Weighted cluster bounds for the infinite-U Hubbard model on a two-dimensional net with four-rings, hexagons and three sites per cell at n = 1/2

Spin-½ electrons move on an infinite two-dimensional lattice with sites A, B and C in each cell, and the operators c are projected so that no site is doubly occupied. Each cell's bonds, with the far end's cell offset in brackets, are of four types:
  α: A–B, A–B(1,1)
  β: A–C
  γ: A–A(1,0)
  δ: C–C(1,0)
Coordination numbers are 5 for A, 2 for B, and 3 for C.

  H = −Σ_bonds t T_ij,

with T_ij = Σ_σ (c†_iσ c_jσ + h.c.) and n_i = n_i↑ + n_i↓. Here t = 1. There are n = 1/2 electrons per site, or 3/2 per cell, and e is the ground-state energy per site. How well do clusters of 2 to 10 sites bound e from below?

Bounds are rounded outwards (lower ones down, upper ones up). Unless stated otherwise, gaps and percentages come from the printed numbers.

Single bonds. First write H as a sum of two-site operators h.
  α, 2 per cell (1 = A, 2 = B): h = −T_12. With N = 0 to 2 electrons the lowest levels are 0, −1 and 0.
  β, 1 per cell (1 = A, 2 = C): the same h as α.
  γ, 1 per cell (1 = A, 2 = A): the same h as α.
  δ, 1 per cell (1 = C, 2 = C): the same h as α.
The minima add, so e ≥ [2 × (−1) − 1 − 1 − 1]/3 ≥ −1.6667.

Upper bounds come from trial states. Uncorrelated sites, filled at random, have energy 0. A Fermi sea with one fixed spin direction on each site (a net spin of 0.25 per site) gives e ≤ −0.7598. Separate strips holding 9/10 of the bonds, in matrix-product states of bond dimension 50, give e ≤ −0.7150. A gap is the distance from a lower bound to −0.7598, relative to the energy 0.7598 gained over the uncorrelated sites.

Anderson's clusters. Averaging a ground state over the lattice's symmetries keeps its energy and gives equivalent terms equal means. So if a cluster operator h has the same total coefficient, for each type of term, as one cell of H − μ Σ n_i, then 3e − 1.5μ = ⟨h⟩, which is at least the lowest level λ of h over all sectors of particle number and Sᶻ. Each bound has its own best μ, and a cluster's means refer to a mixture of the lowest states of h with the right density. Several clusters (I, II, …) may share h, and then their λ add. In equal sharing, each of them counts once for every symmetric copy that it has per cell. The table gives the lower bound on e when each total is shared equally, and when the shares are optimized. Sites are named by position, so B10 is site B of cell (1,0).
row | sites | shape | bonds | largest sector | equal weights | optimized | gap | seconds
(a) | A00 B00 C00; A00 C00 A10; A00 C00 C10 | path; path; path | 1α 1β; 1β 1γ; 1β 1δ | 6 | −1.3786 | −1.3744 | 81% | <0.1
(b) | A00 C00 C10; A00 B00 A10 | path; path | 1β 1δ; 1α 1γ | 6 | −1.2168 | −1.2168 | 60% | <0.1
(c) | A00 C00 A10 C10; A00 B00 C00 A10 | 4-ring; star | 2β 1γ 1δ; 1α 1β 1γ | 12 | −1.2289 | −1.1929 | 57% | <0.1
(d) | A00 C00 A10 C10; A00 B00 A11 B11 | 4-ring; path | 2β 1γ 1δ; 3α | 12 | −1.2423 | −1.2168 | 60% | <0.1
(e) | A00 B00 C00 A10 C10 | 4-ring, one dangling site | 1α 2β 1γ 1δ | 30 | −1.1471 | −1.1356 | 49% | <0.1
(f) | A00 B00 C00 A10 B10 C10 | 4-ring, two dangling sites | 2α 2β 1γ 1δ | 90 | −1.1268 | −1.1268 | 48% | <0.1
(g) | A00 C00 A10 B10 C10 C20 | 4-ring, two dangling sites | 1α 2β 1γ 2δ | 90 | −1.1318 | −1.0704 | 41% | 0.1
(h) | A00 C00 A10 B10 C10 A20 C20 | two 4-rings, one dangling site | 1α 3β 2γ 2δ | 210 | −1.0908 | −1.0375 | 37% | 0.2
(i) | C00 A10 B10 C10 A20 C20 C30 | 4-ring, three dangling sites | 1α 2β 1γ 3δ | 210 | −1.0955 | −1.0607 | 40% | 0.3
(j) | A00 C00 A10 B10 C10 A20 C20 B21 | two 4-rings, two dangling sites | 2α 3β 2γ 2δ | 560 | −0.9685 | −0.9213 | 21% | 0.3
(k) | A00 C00 A10 B10 C10 A20 C20 A30 C30 | three 4-rings, one dangling site | 1α 4β 3γ 3δ | 1680 | −1.1378 | −1.0307 | 36% | 4
(l) | A00 C00 A10 B10 C10 A20 C20 B21 C30 | two 4-rings, three dangling sites | 2α 3β 2γ 3δ | 1680 | −0.9464 | −0.9101 | 20% | 2
(m) | A00 C00 A10 C10 A11 B11 C11 A21 B21 C21 | two 4-rings, 6-ring | 4α 4β 2γ 2δ | 4200 | −1.0541 | −1.0541 | 39% | 1
(n) | C00 A10 C10 A20 B20 C20 A30 C30 B31 C40 | two 4-rings, four dangling sites | 2α 3β 2γ 4δ | 4200 | −0.9364 | −0.9019 | 19% | 4
With equal weights (c), (d), (k) and (m) each lose to some smaller cluster. Optimized, (j) with 8 sites beats every equal-weight row. At equal size, optimized (l) beats (k) and (n) beats (m) despite having fewer bonds.

Number the sites as listed, from 1. Row (a) has bonds α 12, β 13 in I, β 12, γ 13 in II and β 12, δ 23 in III. Its optimized weights, at μ = 0, round to
  h on I = −2 T_12 − 0.5 T_13.
  h on II = −0.25 T_12 − T_13.
  h on III = −0.25 T_12 − T_23.
With 0, 1, 2, … electrons the lowest levels are about 0.00, −2.062, −2.062, 0.00 on I; 0.00, −1.031, −1.031, 0.00 on II; 0.00, −1.031, −1.031, 0.00 on III. The proved minima give e ≥ [−2.0616 − 1.0308 − 1.0308]/3 = −1.3744.

Row (e) has bonds α 12, β 13 45, γ 14, δ 35. Its optimized weights, at μ = 0.08, round to
  h = −2 T_12 − 0.84 T_13 − 0.16 T_45 − T_14 − T_35 − 0.06 n_1 − 0.02 n_4 − 0.08 n_2 − 0.03 n_3 − 0.05 n_5.
The levels are about 0.00, −2.49, −3.527, −3.526, −2.61, −0.24. The proved minimum gives e ≥ [−3.5270 + 0.08 × 1.5]/3 ≥ −1.1357. A separate certificate, not shown, has less rounded coefficients, and its own minimum over all particle numbers gives −1.1356.

Row (g) has bonds α 34, β 12 35, γ 13, δ 25 56. Its optimized weights, at μ = −0.12, round to
  h = −2 T_34 − 0.05 T_12 − 0.95 T_35 − T_13 − 0.51 T_25 − 0.49 T_56 + 0.04 n_1 + 0.08 n_3 + 0.12 n_4 + 0.05 n_5 + 0.07 n_6.
The levels are about 0.00, −2.36, −3.030, −3.031, −2.92, −2.18, 0.36. The proved minimum gives e ≥ [−3.0313 − 0.12 × 1.5]/3 ≥ −1.0705. A separate certificate with less rounded coefficients gives −1.0704.

Row (l) has bonds α 34 38, β 12 35 67, γ 13 36, δ 25 57 79. In its certificate, at μ = 0.14, h is the sum over rows of the coefficient times the average of the operators.
operators | equal share | mean at equal shares (uncertified) | optimized coefficient, rounded
T_ij on β bonds, total −1:
  T_12 | 1/3 | 0.66 | −0.08
  T_35 | 1/3 | 0.20 | −0.76
  T_67 | 1/3 | 0.54 | −0.16
T_ij on γ bonds, total −1:
  T_13 | 1/2 | 0.40 | −0.49
  T_36 | 1/2 | 0.45 | −0.51
T_ij on δ bonds, total −1:
  T_25 | 1/3 | 0.62 | −0.31
  T_57 | 1/3 | 0.52 | −0.49
  T_79 | 1/3 | 0.70 | −0.2
n_i on A, total −0.14:
  n_1 | 1/3 | 0.49 | −0.06
  n_3 | 1/3 | 0.50 | −0.02
  n_6 | 1/3 | 0.48 | −0.06
n_i on C, total −0.14:
  n_2 | 1/4 | 0.54 | 0.02
  n_5 | 1/4 | 0.48 | −0.09
  n_7 | 1/4 | 0.51 | −0.06
  n_9 | 1/4 | 0.51 | −0.01
The terms that leave no choice add −2(T_34 + T_38)/2 − 0.14(n_4 + n_8)/2.
The levels are about 0.00, −1.83, −2.58, −2.84, −2.940, −2.940, −2.85, −2.70, −2.16, −0.42. The proved minimum gives e ≥ [−2.9404 + 0.14 × 1.5]/3 ≥ −0.9102. A separate certificate with less rounded coefficients gives −0.9101. Equal weights let ⟨T_12⟩ exceed ⟨T_35⟩ by 0.46, and the optimum brings both to about 0.37.

Reweighting (l) gains 0.0363, or 19% of its gap at equal weights. By the unrounded bounds of separate runs, reweighting only T_ij gives 96% of that gain and only n_i gives 1%.

The gap 0.1503 of (l) splits among the terms of H by the difference of their uncertified means:
term | coefficient per site | mean in the bound | in the best trial state | part of the gap
T_ij on α bonds | −2/3 | 0.6445 | 0.5518 | 0.0618
T_ij on β bonds | −1/3 | 0.3735 | 0.3052 | 0.0228
T_ij on γ bonds | −1/3 | 0.4394 | 0.3017 | 0.0459
T_ij on δ bonds | −1/3 | 0.6284 | 0.5690 | 0.0198

Result: −0.9019 ≤ e ≤ −0.7598, a gap of 19%. The lower bound comes from row (n), by a separate certificate that is not shown.